A spin-3 Bose gas with collision energies 4, 0, 5, 5: bounds for all particle numbers

N bosons of spin f = 3 share one spatial mode, so each has 7 states. With n_F the number of pairs of total spin F = 0, 2, 4, 6,
H = 4 n₀ + 5 n₄ + 5 n₆.
Bound the ground-state energy E_N for every N, and the energy per pair e = lim 2E_N/N².

Bounds are rounded outwards (lower ones down, upper ones up). Gaps and percentages come from the printed numbers.

The energy per pair is linear in the fractions x_F of pairs with each F, and any condensate bounds it from above. In one Zeeman state the x_F are squared Clebsch–Gordan coefficients, and the energies are about 5 for |3⟩, 5 for |2⟩, 3.571 for |1⟩ and 3.905 for |0⟩. The lowest has x = (0, 2/7, 20/77, 5/11). Among all superpositions of two Zeeman states, the following have the two lowest interior minima. The state √p |3⟩ + √(1 − p) |−3⟩ has 5 p² + 5 (1 − p)² + (73/21) p(1 − p), which is 283/84 ≤ 3.370 at p = 1/2. The state √p |2⟩ + √(1 − p) |0⟩ has 5 p² + (82/21) (1 − p)² + (110/21) p(1 − p), which is 5585/1617 ≤ 3.454 at p = 27/77. A search over all 7 amplitudes finds nothing below the best of these, so e ≤ 3.370, with x ≈ (0.143, 0.298, 0.058, 0.501).

For k = 1, …, 6, the rank-k multipole's square, N + 2 Σ R_k(F) n_F with the 6j symbol R_k(F) = 7{3 3 F; 3 3 k}, isn't negative. So G_k = Σ R_k(F) x_F ≥ −1/(N − 1), which tends to 0. Minimizing over the x_F under such conditions bounds e from below. Start from e ≥ 0 at x₂ = 1, and each time impose the violated one that gains most.
1. G₁ = (−12 x₀ − 9 x₂ − 2 x₄ + 9 x₆)/12 is −0.75 there. Imposing G₁ ≥ 0 gives e ≥ 2.500, at x₂ = 1/2 and x₆ = 1/2. In its place, G₄ (which was −0.50) would give 1.333.
2. G₄ = (198 x₀ − 99 x₂ + 97 x₄ + 9 x₆)/198 is −5/22 there. Imposing G₄ ≥ 0 gives e ≥ 3.190, at x₀ = 1/7, x₂ = 1/3 and x₆ = 11/21.
All 6 now hold. As Σ x_F = 1,
4 x₀ + 5 x₄ + 5 x₆ = 67/21 + (78/35) G₁ + (319/105) G₄ + (187/270) x₄,
so for every N, (67/21) N(N − 1) − (79/15) N ≤ 2E_N ≤ (283/84) N(N − 1).

Unrounded, the best condensate has G₁ = 0, G₂ ≈ 0.42, G₃ = 0, G₄ ≈ 0.045, G₅ = 0, G₆ ≈ 0.27. With its energy rounded up to 3.370, the excess of 0.18 over 3.19 comes from the certificate's terms (multiplier times value in the unrounded state), led by (319/105)·0.0455 for G₄ (77%) and (187/270)·0.0584 for x₄ (22%). The other 1% is rounding.

Any q of the bosons have at least the q-particle ground energy, so that energy per pair also bounds e. It can be taken for the plain H, or after subtracting the best multiples of the G_k.
q | levels | e ≥, plain | e ≥, with G_k | gap | time
2 | 4 | 0.000 | 3.190 | 26% | <1 ms
3 | 8 | 1.944 | 3.202 | 24% | 70 ms
4 | 18 | 2.261 | 3.209 | 23% | 0.1 s
6 | 58 | 2.683 | 3.225 | 21% | 0.2 s
8 | 151 | 2.912 | 3.237 | 19% | 0.2 s
12 | 676 | 3.090 | 3.251 | 17% | 1 s
Gaps are shares of 57/14 − 3.370, the gain over the mean pair energy. So 3.251 ≤ e ≤ 3.370, with the lower bound from the row q = 12, whose own certificate isn't printed. With the energy capped at that upper bound, the linear program proves that the optimal condensate has 0.016 ≤ x₀ and a spin per boson, √(12 G₁), of at most 0.99.

At finite N, the bounds on E_N are:
N | ≥ (same certificate) | ≥ (linear program at this N) | ≤ (diagonalization) | ≤ (condensate)
8 | 68.2 | 68.2 | 81.6 | 94.4
9 | 91.1 | 91.1 | 108.1 | 121.3
12 | 178.9 | 178.9 | 204.1 | 222.4
16 | 340.7 | 340.7 | 380.1 | 404.3
24 | 817.3 | 817.3 | 894.2 | 929.9